From DQG towards DQG+T1+T2, one inequality at a time: quartet NaSi at 3.9 Å, (5e, 8o)

The bond is stretched from 2.70 to 3.9 Å. H is the Coulomb Hamiltonian of 5 electrons in the 8 natural orbitals of a ⁴A₂ CASSCF/def2-SVP solution, with 10 inner orbitals (6 a₁, 2 b₁, 2 b₂) kept full. This finite model is defined by its integrals in double precision, and its lower bounds say nothing about the continuum.

Orbitals (C2v labels; main atomic weights; outer means beyond the valence shells):
1 (a₁): Si 3sσ
2 (a₁): σ; Na 3s 61%, Si 3p 35%
3 (b₁), 4 (b₂): Si 3pπ
5 (a₁): σ*; Si 3p 59%, Na 3s 27%, non-valence 11%
6 (a₁): outer Si dδ
7 (b₁), 8 (b₂): outer Si dπ

The determinant Φ with occupations |21110000⟩ and unpaired spins up lies at −450.5530 hartree. E is H's lowest quartet eigenvalue, in millihartree (mEh) from there, and −E will be called the correlation energy. Starting from the DQG lower bound, how much does each short violated inequality of type T1 or T2 buy?

Energy bounds are rounded outwards (lower ones down, upper ones up). The gaps and percentages that follow come from the printed numbers.

⟨H⟩ is linear in the one- and two-electron density matrices (the moments), so its minimum under conditions that every state obeys is a lower bound, here certified in interval arithmetic. The minimizing moments are called the optimum. With annihilators a, occupations n = a†a and their total N, ⟨B†B⟩ ≥ 0 for any linear combination B of monomials aa (D), a†a† (Q) or a†a (G). For aaa (T1) or a†aa (T2), the three-electron terms cancel in ⟨B†B + BB†⟩ ≥ 0. With S_z = S = 3/2, the sum rules are ⟨X(N↑ − 4)⟩ = ⟨X(N↓ − 1)⟩ = ⟨XS₊⟩ = 0 for X = 1 or a†a.

Full CI (144 ⁴A₂ functions) gives a state Ψ with the leading weights |21110000⟩ 0.958, |11110100⟩ 0.0086, |01112000⟩ 0.0071, |11111000⟩ 0.0056, |11011010⟩ 0.0035, |11101001⟩ 0.0035 and occupations 1.948, 1.002, 0.995, 0.995, 0.032, 0.011, 0.009, 0.009. Ψ proves E ≤ −36.8956 and is numerically exact, so a lower bound's gap to that is its own slack. DQG gives E ≥ −38.485, a gap of 4.3% of the correlation energy, and DQG+T1+T2 gives E ≥ −36.9031 (0.020%, in 14 s). Each step below finds a few monomials that expose a violation in the last optimum, imposes the condition on all their combinations (a small block of its matrix), and minimizes again. Progress is given as a share of the way from DQG to DQG+T1+T2. Moments are uncertified, and those of the DQG optimum include the occupations 1.944, 1.001, 0.995, 0.995, 0.034, 0.010, 0.010, 0.010.

Step 1. The optimum violates T1 on orbitals 3, 4 [Si 3pπ] and 6 [outer Si dδ]. For B = a₆↑a₄↑a₃↑ (braces are anticommutators), {B†, B} = n₃↑n₄↑n₆↑ + (1−n₃↑)(1−n₄↑)(1−n₆↑) = 1 − n₃↑ − n₄↑ − n₆↑ + n₃↑n₄↑ + n₃↑n₆↑ + n₄↑n₆↑ has the mean 0.0013 in Ψ, but −0.0013 in that optimum. Then E ≥ −38.457, up by 0.028, and 1.8% of the way.

Step 2. The optimum violates T1 on orbitals 1 [Si 3sσ], 3 [Si 3pπ], 5 [σ*], 6 [outer Si dδ] and 7 [outer Si dπ]. Take B₁ = a₇↑a₆↑a₁↑ and B₂ = a₆↑a₅↑a₃↑.
rounded mean of | Ψ | after step 1
{B₁†, B₁} = n₁↑n₆↑n₇↑ + (1−n₁↑)(1−n₆↑)(1−n₇↑) = 1 − n₁↑ − n₆↑ − n₇↑ + n₁↑n₆↑ + n₁↑n₇↑ + n₆↑n₇↑ | 0.0112 | 0.0132
{B₂†, B₂} = n₃↑n₅↑n₆↑ + (1−n₃↑)(1−n₅↑)(1−n₆↑) | 0.0043 | 0.0019
{B₁†, B₂} = −[n₆↑ + (1−n₆↑)]a†₁↑a†₇↑a₅↑a₃↑ = −a†₁↑a†₇↑a₅↑a₃↑ | −0.0066 | −0.0070
In the last column the cross term's size exceeds the Cauchy–Schwarz limit √(0.0132×0.0019) = 0.0050. For B = B₁ + 2B₂, ⟨B†B + BB†⟩ = 0.0132 + 4×0.0019 − 4×0.0070 = −0.0072, against 0.0020 in Ψ. Then E ≥ −38.438, up by 0.019, and 3.0% of the way.

Step 3. The optimum violates T1 on orbitals 1 [Si 3sσ], 4 [Si 3pπ], 5 [σ*], 6 [outer Si dδ] and 8 [outer Si dπ]. Take B₁ = a₈↑a₆↑a₁↑ and B₂ = a₆↑a₅↑a₄↑.
rounded mean of | Ψ | after step 2
{B₁†, B₁} = n₁↑n₆↑n₈↑ + (1−n₁↑)(1−n₆↑)(1−n₈↑) = 1 − n₁↑ − n₆↑ − n₈↑ + n₁↑n₆↑ + n₁↑n₈↑ + n₆↑n₈↑ | 0.0112 | 0.0129
{B₂†, B₂} = n₄↑n₅↑n₆↑ + (1−n₄↑)(1−n₅↑)(1−n₆↑) | 0.0043 | 0.0018
{B₁†, B₂} = −[n₆↑ + (1−n₆↑)]a†₁↑a†₈↑a₅↑a₄↑ = −a†₁↑a†₈↑a₅↑a₄↑ | −0.0066 | −0.0068
In the last column the cross term's size exceeds the Cauchy–Schwarz limit √(0.0129×0.0018) = 0.0048. For B = B₁ + 2B₂, ⟨B†B + BB†⟩ = 0.0129 + 4×0.0018 − 4×0.0068 = −0.0071, against 0.0020 in Ψ. Then E ≥ −38.407, up by 0.031, and 4.9% of the way.

Step 4. The optimum violates T1 on orbitals 3, 4 [Si 3pπ], 6 [outer Si dδ] and 7, 8 [outer Si dπ]. Take B₁ = a₈↑a₇↑a₆↑ and B₂ = a₆↑a₄↑a₃↑.
rounded mean of | Ψ | after step 3
{B₁†, B₁} = n₆↑n₇↑n₈↑ + (1−n₆↑)(1−n₇↑)(1−n₈↑) = 1 − n₆↑ − n₇↑ − n₈↑ + n₆↑n₇↑ + n₆↑n₈↑ + n₇↑n₈↑ | 0.9764 | 0.9809
{B₂†, B₂} = n₃↑n₄↑n₆↑ + (1−n₃↑)(1−n₄↑)(1−n₆↑) | 0.0013 | 0.0000
{B₁†, B₂} = [n₆↑ + (1−n₆↑)]a†₇↑a†₈↑a₄↑a₃↑ = a†₇↑a†₈↑a₄↑a₃↑ | −0.0222 | −0.0323
In the last column B₂ has a mean square of about zero, which by Cauchy–Schwarz leaves no room for such a cross term. For B = B₁ + 19B₂, ⟨B†B + BB†⟩ = 0.9809 + 361×0.0000 − 38×0.0323 = −0.2465, against 0.6021 in Ψ. Then E ≥ −38.347, up by 0.060, and 8.7% of the way.

Step 5. The optimum violates T2 on orbitals 1 [Si 3sσ], 2 [σ], 3 [Si 3pπ] and 7 [outer Si dπ]. Take B₁ = a†₃↓a₃↑a₂↑ and B₂ = a†₁↓a₇↑a₃↑.
rounded mean of | Ψ | after step 4
{B₁†, B₁} = n₂↑n₃↑(1−n₃↓) + (1−n₂↑)(1−n₃↑)n₃↓ = n₃↓ + n₂↑n₃↑ − n₂↑n₃↓ − n₃↑n₃↓ | 0.9809 | 0.9799
{B₂†, B₂} = (1−n₁↓)n₃↑n₇↑ + n₁↓(1−n₃↑)(1−n₇↑) | 0.0020 | 0.0007
{B₁†, B₂} = [n₃↑ + (1−n₃↑)]a†₁↓a†₂↑a₇↑a₃↓ = a†₁↓a†₂↑a₇↑a₃↓ | −0.0359 | −0.0369
In the last column the cross term's size exceeds the Cauchy–Schwarz limit √(0.9799×0.0007) = 0.0262. For B = B₁ + 19B₂, ⟨B†B + BB†⟩ = 0.9799 + 361×0.0007 − 38×0.0369 = −0.1696, against 0.3387 in Ψ. Then E ≥ −38.329, up by 0.018, and 9.9% of the way.

Step 6. The optimum violates T2 on orbitals 1 [Si 3sσ], 2 [σ], 4 [Si 3pπ] and 8 [outer Si dπ]. Take B₁ = a†₄↓a₄↑a₂↑ and B₂ = a†₁↓a₈↑a₄↑.
rounded mean of | Ψ | after step 5
{B₁†, B₁} = n₂↑n₄↑(1−n₄↓) + (1−n₂↑)(1−n₄↑)n₄↓ = n₄↓ + n₂↑n₄↑ − n₂↑n₄↓ − n₄↑n₄↓ | 0.9809 | 0.9801
{B₂†, B₂} = (1−n₁↓)n₄↑n₈↑ + n₁↓(1−n₄↑)(1−n₈↑) | 0.0020 | 0.0006
{B₁†, B₂} = [n₄↑ + (1−n₄↑)]a†₁↓a†₂↑a₈↑a₄↓ = a†₁↓a†₂↑a₈↑a₄↓ | −0.0359 | −0.0369
In the last column the cross term's size exceeds the Cauchy–Schwarz limit √(0.9801×0.0006) = 0.0242. For B = B₁ + 19B₂, ⟨B†B + BB†⟩ = 0.9801 + 361×0.0006 − 38×0.0369 = −0.2055, against 0.3387 in Ψ. Then E ≥ −38.305, up by 0.024, and 11% of the way.

Step 7. The optimum violates T1 on orbitals 2 [σ], 3, 4 [Si 3pπ] and 7, 8 [outer Si dπ]. Take B₁ = a₈↑a₄↑a₂↑ and B₂ = a₇↑a₃↑a₂↑.
rounded mean of | Ψ | after step 6
{B₁†, B₁} = n₂↑n₄↑n₈↑ + (1−n₂↑)(1−n₄↑)(1−n₈↑) = 1 − n₂↑ − n₄↑ − n₈↑ + n₂↑n₄↑ + n₂↑n₈↑ + n₄↑n₈↑ | 0.0006 | −0.0003
{B₂†, B₂} = n₂↑n₃↑n₇↑ + (1−n₂↑)(1−n₃↑)(1−n₇↑) | 0.0006 | −0.0003
{B₁†, B₂} = [n₂↑ + (1−n₂↑)]a†₄↑a†₈↑a₇↑a₃↑ = a†₄↑a†₈↑a₇↑a₃↑ | 0.0000 | −0.0007
The last column's −0.0003 for B₁ is already impossible, and the cross term makes it worse. For B = B₁ + B₂, ⟨B†B + BB†⟩ = −0.0003 − 0.0003 − 2×0.0007 = −0.0020, against 0.0012 in Ψ. Then E ≥ −38.262, up by 0.043, and 14% of the way.

Step 8. The optimum violates T1 on orbitals 1 [Si 3sσ], 2 [σ], 3, 4 [Si 3pπ], 5 [σ*] and 7, 8 [outer Si dπ]. Take B₁ = a₅↑a₂↑a₁↑, B₂ = a₇↑a₃↑a₁↑ and B₃ = a₈↑a₄↑a₁↑.
rounded mean of | Ψ | after step 7
{B₁†, B₁} = n₁↑n₂↑n₅↑ + (1−n₁↑)(1−n₂↑)(1−n₅↑) = 1 − n₁↑ − n₂↑ − n₅↑ + n₁↑n₂↑ + n₁↑n₅↑ + n₂↑n₅↑ | 0.0038 | 0.0054
{B₂†, B₂} = n₁↑n₃↑n₇↑ + (1−n₁↑)(1−n₃↑)(1−n₇↑) | 0.0014 | 0.0004
{B₃†, B₃} = n₁↑n₄↑n₈↑ + (1−n₁↑)(1−n₄↑)(1−n₈↑) | 0.0014 | 0.0004
{B₁†, B₂} = [n₁↑ + (1−n₁↑)]a†₂↑a†₅↑a₇↑a₃↑ = a†₂↑a†₅↑a₇↑a₃↑ | −0.0010 | −0.0015
{B₁†, B₃} = [n₁↑ + (1−n₁↑)]a†₂↑a†₅↑a₈↑a₄↑ = a†₂↑a†₅↑a₈↑a₄↑ | −0.0010 | −0.0015
{B₂†, B₃} = [n₁↑ + (1−n₁↑)]a†₃↑a†₇↑a₈↑a₄↑ = a†₃↑a†₇↑a₈↑a₄↑ | 0.0000 | −0.0006
For B = B₁ + 2B₂ + 2B₃, the last column gives ⟨B†B + BB†⟩ = 0.0054 + 4×0.0004 + 4×0.0004 − 4×0.0015 − 4×0.0015 − 8×0.0006 = −0.0082, against 0.0070 in Ψ. Then E ≥ −38.244, up by 0.018, and 15% of the way.

Some later steps, taken in the same way:
step | type | the block's lowest eigenvalue | E ≥ | of the way | gap over −E
10 | T2 | −0.00043 | −38.204 | 18% | 3.5%
15 | T1 | −0.00078 | −38.127 | 23% | 3.3%
20 | T2 | −0.00059 | −38.047 | 28% | 3.1%
30 | T1 | −0.00044 | −37.933 | 35% | 2.8%
40 | T1 | −0.00031 | −37.898 | 37% | 2.7%

At step 10, withdrawing the block of step 1, 2, 3, 4, 5, 6, 7 or 8 would cost under 0.001, 0.012, 0.016, 0.046, under 0.001, 0.019, 0.052 or 0.015 mEh. After step 40, the whole matrices still have an eigenvalue of −0.00089 in T1 and −0.0016 in T2.